Intermediate Hamiltonians for a harmonic trap with a Gaussian dimple in two dimensions

In the continuum in two dimensions, H = −½∇² + V(r) (ħ = 1, unit mass), with V(r) = r²/2 − 20e^(−0.5r²). Bound the lowest level E with m = 0 and with |m| = 1, by splitting off a solvable harmonic Hamiltonian H₀ and projecting the rest on N functions. Errors, in brackets, are relative to the kinetic energy.

Bounds are rounded outwards (lower ones down, upper ones up). Errors come from the printed numbers.

Write H = H₀ + W with W > 0. By Cauchy–Schwarz, W ≥ Σ|i⟩(B⁻¹)ᵢⱼ⟨j| for any N functions, where Bᵢⱼ = ⟨i|1/W|j⟩. Bazley takes H₀'s lowest eigenstates, so the levels are bounded below by those of an N×N matrix, but capped at the first level of H₀ that is left out. Ritz's upper bound uses ⟨i|W|j⟩ in place of B⁻¹. Integrals and eigenvalues are enclosed in interval arithmetic, and errors are measured from the middle of a validated node count's interval. The tables give that matrix's lowest eigenvalue, the cap, and the resulting bounds.

For m = 0, −15.6572 < E < −15.6571, with a kinetic energy near 2.05, and the next level is between −7.985 and −7.984, with a kinetic energy near 5.11. The base potential 0.5r² − 20.25 leaves W = 20.25 − 20e^(−0.5r²). H₀'s levels begin −77/4, −69/4 and −61/4, and its first two reduced radial functions are √r e^(−r²/2) and (1 − r²)√r e^(−r²/2). In the first, ⟨1/W⟩ ≈ 0.344938, whose inverse 2.89907 replaces ⟨W⟩ = 83/12 ≈ 6.91667. For N = 2, with normalized functions, B ≈ [[0.3449380, 0.2254011], [0.2254011, 0.2633467]] and B⁻¹ ≈ [[6.57830, −5.63043], [−5.63043, 8.61642]].
N | matrix's lowest | cap | lower | Ritz | lower, next level
1 | −16.351 | −69/4 | −17.25 (78%) | −12.33 (162%) | −17.25 (181%)
2 | −16.634 | −61/4 | −16.64 (48%) | −14.32 (65%) | −15.25 (142%)
3 | −16.413 | −53/4 | −16.42 (37%) | −15.05 (30%) | −13.25 (103%)
4 | −16.152 | −45/4 | −16.16 (25%) | −15.37 (14%) | −11.25 (64%)
6 | −15.820 | −7.25 | −15.82 (7.9%) | −15.593 (3.1%) | −8.72 (14%)
The cap sets the lower bound on E at N = 1.

Lowering the base to 0.5r² − 23 makes W more nearly constant, but lowers the caps. In its lowest state, ⟨1/W⟩ ≈ 0.1342414, whose inverse 7.44927 replaces ⟨W⟩ = 29/3 ≈ 9.66667. For N = 2, with normalized functions, B ≈ [[0.1342414, 0.05242217], [0.05242217, 0.09635569]] and B⁻¹ ≈ [[9.45884, −5.14607], [−5.14607, 13.1779]].
N | matrix's lowest | cap | lower | Ritz | lower, next level
1 | −14.551 | −20 | −20.00 (212%) | −12.33 (162%) | −20.0 (235%)
2 | −15.5688 | −18 | −18.00 (114%) | −14.32 (65%) | −18.0 (196%)
3 | −15.770 | −16 | −16.00 (17%) | −15.05 (30%) | −16.00 (157%)
4 | −15.779 | −14 | −15.78 (6.0%) | −15.37 (14%) | −14.00 (118%)
6 | −15.71302 | −10 | −15.714 (2.8%) | −15.593 (3.1%) | −10.00 (39%)
The cap sets the lower bound on E at N = 1, 2 and 3.
The lowered base gives the better lower bound on E at N = 3, 4 and 6.

For |m| = 1, −11.5666 < E < −11.5665, with a kinetic energy near 3.84, and the next level is between −4.689 and −4.688, with a kinetic energy near 6.06. With the base 0.5r² − 20.25, H₀'s levels begin −73/4, −65/4 and −57/4, and its first two reduced radial functions are r^(3/2) e^(−r²/2) and (1 − r²/2)r^(3/2) e^(−r²/2). In the first, ⟨1/W⟩ ≈ 0.1195369, whose inverse 8.36562 replaces ⟨W⟩ = 409/36 ≈ 11.3611. For N = 2, with normalized functions, B ≈ [[0.1195369, 0.05769374], [0.05769374, 0.1181716]] and B⁻¹ ≈ [[10.9446, −5.34335], [−5.34335, 11.0710]].
N | matrix's lowest | cap | lower | Ritz | lower, next level
1 | −9.884 | −65/4 | −16.25 (122%) | −6.88 (122%) | −16.3 (192%)
2 | −11.690 | −57/4 | −14.25 (70%) | −9.27 (60%) | −14.25 (158%)
3 | −12.138 | −49/4 | −12.25 (18%) | −10.37 (31%) | −12.25 (125%)
4 | −12.151 | −41/4 | −12.16 (15%) | −10.93 (17%) | −10.25 (92%)
6 | −11.8803 | −6.25 | −11.89 (8.4%) | −11.39 (4.6%) | −6.25 (26%)
The cap sets the lower bound on E at N = 1, 2 and 3.

Lowering the base to 0.5r² − 23 makes W more nearly constant, but lowers the caps. In its lowest state, ⟨1/W⟩ ≈ 0.0818192, whose inverse 12.2221 replaces ⟨W⟩ = 127/9 ≈ 14.1111. For N = 2, with normalized functions, B ≈ [[0.08181925, 0.02678926], [0.02678926, 0.07520573]] and B⁻¹ ≈ [[13.8357, −4.92847], [−4.92847, 15.0524]].
N | matrix's lowest | cap | lower | Ritz | lower, next level
1 | −8.778 | −19 | −19.00 (194%) | −6.88 (122%) | −19.0 (236%)
2 | −10.740 | −17 | −17.00 (141%) | −9.27 (60%) | −17.0 (203%)
3 | −11.409 | −15 | −15.00 (89%) | −10.37 (31%) | −15.0 (170%)
4 | −11.6289 | −13 | −13.00 (37%) | −10.93 (17%) | −13.00 (137%)
6 | −11.6636 | −9 | −11.664 (2.5%) | −11.39 (4.6%) | −9.00 (71%)
The cap sets the lower bound on E at N = 1, 2, 3 and 4.
The lowered base gives the better lower bound on E at N = 6.